The transverse-field Ising model on an 11-site fragment of the face-centred cubic lattice, at Γ = 1.5

With Pauli matrices on 11 sites, H = C − Γ Σ Xᵢ and C = Σ J ZᵢZⱼ over 18 bonds:
J = −1 on the path 5–6–…–9, 1–2, 1–3, 2–3, 2–4, 3–4, 4–7, 4–8, 4–9, 5–10, 6–10, 7–10, 7–11, 8–11, 9–11
Bound the lowest energy E₀.

Bounds are rounded outwards (lower ones down, upper ones up), and the values g(b) are rounded down before they are summed. Errors come from the printed bounds.

C is least, −18, in 2 configurations, such as all up. So −18 − 11×1.5 = −34.5 ≤ E₀ ≤ −18. Give each site half of its bonds' energy, of size at most ½Σ|J|. Xᵢ anticommutes with that, so E₀ ≥ −2×√(1.5² + 1²) − 6×√(1.5² + 1.5²) − √(1.5² + 2²) − 2×√(1.5² + 2.5²) ≥ −24.665.

No off-diagonal element is positive, so E₀ ≥ min Hψ/ψ over configurations, for any ψ > 0 (Barta). Take ψ = r^(C/2) with r = 0.718. If flipping site i raises C by 2bᵢ, then Hψ/ψ = Σ g(bᵢ) with g(b) = −b/2 − 1.5×0.718ᵇ, which is at least −2.787 at b = 5, −2.399 at 4, −2.056 at 3, −1.774 at 2, −1.577 at 1, −1.5 at 0, −1.59 at −1, −1.91 at −2, −2.553 at −3, −3.645 at −4, −5.361 at −5. The worst configuration at each value of C:
C | configurations | down spins of the worst | Hψ/ψ
−18 | 2 | {} | 2g(5) + g(4) + 6g(3) + 2g(2) ≥ −23.857
−14 | 8 | {1} | 2g(5) + g(4) + 4g(3) + g(2) + 2g(1) + g(−2) ≥ −23.035
−12 | 24 | {2} | g(5) + g(4) + 5g(3) + g(2) + g(1) + g(0) + g(−3) ≥ −22.87
−10 | 22 | {8} | 6g(3) + 2g(2) + 2g(1) + g(−4) ≥ −22.683
−8 | 72 | {4} | 4g(3) + 3g(2) + 3g(1) + g(−5) ≥ −23.638
−6 | 148 | {2,6} | g(4) + 4g(3) + 2g(1) + 2g(0) + 2g(−3) ≥ −21.883
−4 | 176 | {1,4} | 4g(3) + 2g(2) + g(1) + 2g(−1) + g(−2) + g(−5) ≥ −23.8
−2 | 270 | {7,9} | 2g(3) + 2g(2) + 3g(1) + g(0) + g(−1) + g(−3) + g(−5) ≥ −23.395
0 | 400 | {1,4,5} | 2g(3) + g(2) + 3g(1) + 2g(−1) + 2g(−2) + g(−5) ≥ −22.978
2 | 416 | {5,7,9} | 2g(3) + g(2) + g(1) + g(0) + 3g(−1) + g(−2) + g(−3) + g(−5) ≥ −23.557
4 | 312 | {2,7,9} | g(2) + 3g(1) + 2g(0) + 2g(−1) + 2g(−3) + g(−5) ≥ −23.152
6 | 154 | {2,3,7,9} | g(2) + 2g(1) + g(0) + 3g(−1) + g(−2) + 2g(−3) + g(−5) ≥ −23.575
8 | 40 | {2,5,7,9} | g(1) + 2g(0) + 4g(−1) + g(−2) + 2g(−3) + g(−5) ≥ −23.314
10 | 4 | {2,3,5,7,9} | g(0) + 5g(−1) + 2g(−2) + 2g(−3) + g(−5) ≥ −23.737
So Barta's bound is E₀ ≥ −23.857.

The eigenvector certifies −22.21118 ≤ E₀ ≤ −22.21117. It has mean X ≈ 0.53, and weight ≈ 0.42 on the 2 minima of C. Optimized Barta and Rayleigh bounds, with sizes counted after symmetry, and errors from that upper end relative to the 4.21117 that it gains below −18:
  log ψ ∝ C (1 parameter): −23.832 (38%) and −21.635 (14%)
  a weight per bond (8 parameters): −23.260 (25%) and −21.736 (11%)
  + ZᵢZⱼ at distance 2 (13 parameters): −22.852 (15%) and −22.057 (3.7%)
  + all ZᵢZⱼ (21 parameters): −22.680 (11%) and −22.121 (2.1%)
  + any function of each bᵢ (28 parameters, 0.1 s): −22.404 (4.6%) and −22.185 (0.62%)
Minimizing ⟨H⟩ subject only to ⟨O†O⟩ ≥ 0 needs no enumeration. It gives −22.711 (12%; 68 moments) with O spanned by 1 and single Paulis, −22.711 (12%; 152 moments) with bond ZZ too and −22.259 (1.1%; 883 moments, 0.9 s) with all bond strings.

The two simple lower bounds at other fields, each retuned:
Γ | anticommutation ≥ | r | Barta ≥ | E₀ ≤
0.25 | −18.23 | 0.482 | −18.32 | −18.11
1 | −21.27 | 0.651 | −20.92 | −19.84
3 | −37.87 | 0.8387 | −36.82 | −35.00
10 | −111.59 | 0.9499 | −111.09 | −110.48